Bound states of a network with seven attractive vertices and two leads

The wires are AB, AE, BC, CE, GH of length 1; BD, EG of length 2; DF, FG, FH of length 3. Half-infinite leads start at A and C. A continuous ψ has the energy ∫ψ′² + Σαψ(vertex)², with α = −2 at A, B, C, D, F, G and H; α = 0 at E. Count the levels λ = −κ² below the continuum, and bound them.

Bounds on λ and κ are rounded outwards (lower ones down, upper ones up), and for the supersolution κ coth κℓ is rounded down and κ/sinh κℓ up. Percentages and factors come from the printed bounds, and are rounded up.

For given vertex values, named after the vertices, the least energy is approached with ψ linear on the wires and nearly constant on the leads:

B²/2 − 7D²/6 + 5E²/2 − F² − G²/6 − 2H²/3 − 2AB − 2AE − 2BC − BD − 2CE − 2DF/3 − EG − 2FG/3 − 2FH/3 − 2GH
= −(7/6)(D + 3B/7 + 2F/7)² − (2/3)(H + F/2 + 3G/2)² − (31/42)(F − 6B/31 − 7G/31)² + (85/62)(G + 2B/85 − 31E/85)² + (63/85)(B − 85A/63 − 85C/63 + E/63)² − (85/63)(A + C + 62E/85)² + (258/85)E².

With four negative squares, there are exactly four negative levels. Only seven squares appear, so there is also a bounded solution at exactly zero energy.

Cutting every wire at its midpoint lowers all levels, and forcing ψ = 0 at a vertex's neighbours raises the lowest. Either way, each attractive vertex is left at the centre of a star, whose κ solves one equation.

vertex | cut star | pinned star
A, C | κ[1 + 2 tanh(κ/2)] = 2, κ ≤ 1.028 | unbound: Σ1/ℓ = 2 ≥ 2
B | κ[2 tanh(κ/2) + tanh(κ)] = 2, κ ≤ 1.107 | unbound: Σ1/ℓ = 5/2 ≥ 2
D | κ[tanh(κ) + tanh(3κ/2)] = 2, κ ≤ 1.142 | κ[coth(2κ) + coth(3κ)] = 2, κ ≥ 0.977
F | κ[3 tanh(3κ/2)] = 2, κ ≤ 0.8 | κ[3 coth(3κ)] = 2, κ ≥ 0.638
G | κ[tanh(κ/2) + tanh(κ) + tanh(3κ/2)] = 2, κ ≤ 0.96 | κ[coth(κ) + coth(2κ) + coth(3κ)] = 2, κ ≥ 0.293
H | κ[tanh(κ/2) + tanh(3κ/2)] = 2, κ ≤ 1.304 | κ[coth(κ) + coth(3κ)] = 2, κ ≥ 0.787

So −1.71 ≤ λ₁ ≤ −0.954.

For given vertex values, the least energy plus κ²∫ψ² is a quadratic form. Its matrix Q has the diagonal α + κ×(leads) + Σκ coth κℓ and the off-diagonals −κ/sinh κℓ. At κ = 1.09, (κ coth κℓ, κ/sinh κℓ) is (1.367, 0.827) for ℓ = 1; (1.118, 0.250) for ℓ = 2; (1.093, 0.083) for ℓ = 3. Rounded down and applied to (9, 11, 9, 18, 8, 12, 56, 103), Q gives

A: 1.824×9 − 0.827×(11 + 8) = 0.703
B: 1.852×11 − 0.827×(9 + 9) − 0.250×18 = 0.986
C: 1.824×9 − 0.827×(11 + 8) = 0.703
D: 0.211×18 − 0.250×11 − 0.083×12 = 0.052
E: 3.852×8 − 0.827×(9 + 9) − 0.250×56 = 1.93
F: 1.279×12 − 0.083×(18 + 56 + 103) = 0.657
G: 1.578×56 − 0.250×8 − 0.083×12 − 0.827×103 = 0.191
H: 0.460×103 − 0.083×12 − 0.827×56 = 0.072

Such a positive vector with no negative row (a supersolution) makes Q positive semidefinite, so λ₁ ≥ −1.1881. In general Q has one negative pivot for each level below −κ². Take the pivots from A to H.

At κ = 1.088 they are 1.82, 1.47, 1.36, 0.151, 2.39, 1.22, 1.54, 0.0015, and at 1.087 the negative one is H's −0.0014, so −1.1838 ≤ λ₁ ≤ −1.1815.
At κ = 1.036 they are 1.71, 1.32, 1.17, 0.032, 0.324, −0.659, 1.90, 0.094, and at 1.035 the negative ones are F's −3.3 and H's −0.010, so −1.0733 ≤ λ₂ ≤ −1.0712.
At κ = 0.862 they are 1.33, 0.803, 0.356, −0.680, 0.223, 0.139, −0.286, 1.09, and at 0.861 the negative ones are D's −0.69, G's −4.9 and H's −0.27, so −0.7431 ≤ λ₃ ≤ −0.7413.
At κ = 0.575 they are 0.791, −0.215, 4.96, −0.563, 5.29, −0.095, 0.957, 7.8×10⁻⁵, and at 0.574 the negative ones are B's −0.22, D's −0.56, F's −0.097 and H's −0.026, so −0.3307 ≤ λ₄ ≤ −0.3294.

Against those upper bounds, κ² of the deepest cut stars overstates the binding energies by at most 44%, 22%, 66% and a factor of 3.3, and the supersolution, with κ set just above the numerical ground state's, overstates the first by at most 0.56%.